The dipole moment μ_z of thioacetamide from density matrices under an energy cap

Thioacetamide, C₂H₅NS, has the SMILES CC(N)=S, whose order numbers its heavy atoms. The conformer taken has these (x, y, z) in Å and their images under x → −x: C1 (0, −0.55, 0.96), C2 (0, 0.58, −0.04), N3 (0, 0.19, −1.33), S4 (0, 2.15, 0.39), H on C1 (0, −1.54, 0.48), H on C1 (−0.88, −0.47, 1.60), H on N3 (0, −0.78, −1.60), H on N3 (0, 0.89, −2.06). Ĥ is the Coulomb Hamiltonian of 8 electrons (32 more are frozen) in 8 orbitals: 3a″² 15a′² 4a″² 16a′² of Hartree–Fock (RHF) in cc-pVDZ, and the lowest 4 of the 9 virtual combinations closest to the STO-3G space. Its rounded integrals define a finite-basis problem, not the continuum one. Energies are in mEh, with totals counted from E(RHF) = −530.640 Eh. The Fock levels are 3a″ −505 (57% on N3), 15a′ −494 (57% on S4), 4a″ −329 (72% on S4), 16a′ −316 (94% on S4), 5a″ 212 (60% on C2), 17a′ 490 (39% on S4), 18a′ 511 (53% on H) and 19a′ 557 (36% on C1). Percentages are uncertified weights of orbitals on atoms (all H together) and, below, of vectors in excitations i → a of the RHF determinant (only the largest are listed).

ψ is the lowest of 900 ¹A′ states (in Cs), and A is the dipole moment μ_z, Σqz over all charges q, about the centre of nuclear charge (in D). Operators are projected on these states. Enclose ⟨A⟩ in ψ by semidefinite programs over the 583 elements of the one- and two-electron density matrices, given the electron number N, the spin S and an upper bound U on the energy. Bounds are rounded outwards. Widths are taken from the printed bounds; other table entries, intermediate steps and diagnostics use unrounded values.

The one-electron matrix of A has the rounded eigenvalues −2.41, −1.77, −1.68, −0.92, −0.81, 3.71, 5.58, 7.74, and the frozen electrons add −2.29. Filling the unrounded ones from either end with 4 pairs gives A₋ = −15.9 ≤ A ≤ A₊ = 30.2. Shell by shell, RHF gives −2.293 (frozen electrons) + 2×2.598 (3a″) − 2×1.168 (15a′) + 2×0.075 (4a″) − 2×1.385 (16a′) ≈ −2.05. Every state has ⟨O†O⟩ ≥ 0 for O ~ aa (D), a†a† (Q) and a†a (G), and ⟨O†O + OO†⟩ ≥ 0 for aaa (T1) and a†aa (T2). For O ~ a†a that keep its spin and spatial symmetry, the eigenstate ψ also obeys 13 Brillouin equations ⟨[Ĥ, O]⟩ = 0 (B) and, being the lowest, stability, ⟨[O†, [Ĥ, O]]⟩ ≥ 0 (St). So ⟨A⟩ lies between the extremes of A over all density matrices that pass these tests and have ⟨Ĥ⟩ ≤ U; no gap is needed. With U = −22.34, from full CI, verified dual solutions give these intervals, whose widths are in units of 0.0596, the distance from RHF's −2.0519 to the uncertified true −1.9923:
conditions | largest block | seconds | energy ≥ | ⟨A⟩ | width
D and occupations ≤ 2 | 21 | 0.44 | −1370 | [−14.3, 22.7] | 620
DQ | 21 | 0.61 | −80 | [−4.5, 2.0] | 110
DQG | 34 | 1.2 | −24.7 | [−2.6, −1.4] | 20
DQG + B | 34 | 1.1 | −24.7 | [−2.18, −1.81] | 6.2
DQG + T1 + T2 | 260 | 37 | −22.391 | [−2.08, −1.90] | 3.0
DQG + T1 + T2 + B | 260 | 42 | −22.391 | [−2.020, −1.964] | 0.94

B removes 69% of the DQG width. It cannot raise the energy bound, since the relaxed set is closed under orbital rotations. T1 and T2 take the distance from that bound to U from 2.36 to 0.051, for which a square-root law predicts a width of 1.2×√(0.051/2.36) ≈ 0.18; it is 0.18. Keeping occupations between 0 and 2, DQG + B gives [−2.27, −1.76] without D, [−2.37, −1.75] without Q and [−2.9, 0.8] without G.

On states of this N and S, with the squares O†O sorted by O's spin, the DQG certificates read, with rounded multipliers, A + 2.6 ⪰ 0.131(U − Ĥ) + squares, whose mean in ψ includes 52% from singlet G, 22% from triplet G and 9.8% from singlet D; and −1.4 − A ⪰ 0.122(U − Ĥ) + squares, whose mean in ψ includes 57% from singlet G, 19% from triplet G and 11% from singlet D. DQG's extreme one-electron density matrices (uncertified) differ most in:
element | of A | at the minimum | in ψ | at the maximum
3a″–5a″ | 2.05 | −0.094 | −0.029 | 0.028
4a″–5a″ | 1.54 | −0.013 | 0.046 | 0.100
15a′–19a′ | 1.13 | −0.022 | 0.001 | 0.025
16a′–18a′ | 0.95 | −0.002 | 0.009 | 0.035
The minimum has |⟨[Ĥ, O]⟩| = 65 for the rotation of 3a″ into 5a″, and a violated doublet T2 condition, led by a†(3a″) a(3a″) a(5a″). The maximum has |⟨[Ĥ, O]⟩| = 60 for the rotation of 3a″ into 5a″, and a violated doublet T2 condition, led by a†(3a″) a(3a″) a(5a″).

Looser caps give these intervals, beside the extremes over genuine states under the same cap:
cap U | all ¹A′ states (uncertified) | DQG | DQG + B | DQG + B + St
none | – | [−15.9, 30.2] | [−13.4, 27.8] | [−8.2, 14.9]
0 (RHF) | [−3.9, −0.3] | [−4.0, −0.1] | [−2.8, −1.3] | [−2.8, −1.3]
−21.6 (CISD) | [−2.33, −1.66] | [−2.7, −1.3] | [−2.21, −1.79] | [−2.21, −1.79]
−22.34 (full CI) | [−2.012, −1.973] | [−2.6, −1.4] | [−2.18, −1.81] | [−2.18, −1.81]

Under the RHF and CISD caps, DQG + B gives a narrower interval than perfect knowledge of which density matrices belong to states would. With no cap, B and St leave 50% of DQG's interval, and B alone 89%. The RHF value, −2.0519, is first excluded by DQG + T1 + T2 + B, and that proves that correlation in this space raises ⟨A⟩ by 0.031 to 0.088 D. ⟨A⟩ is negative, as DQG is the first to prove.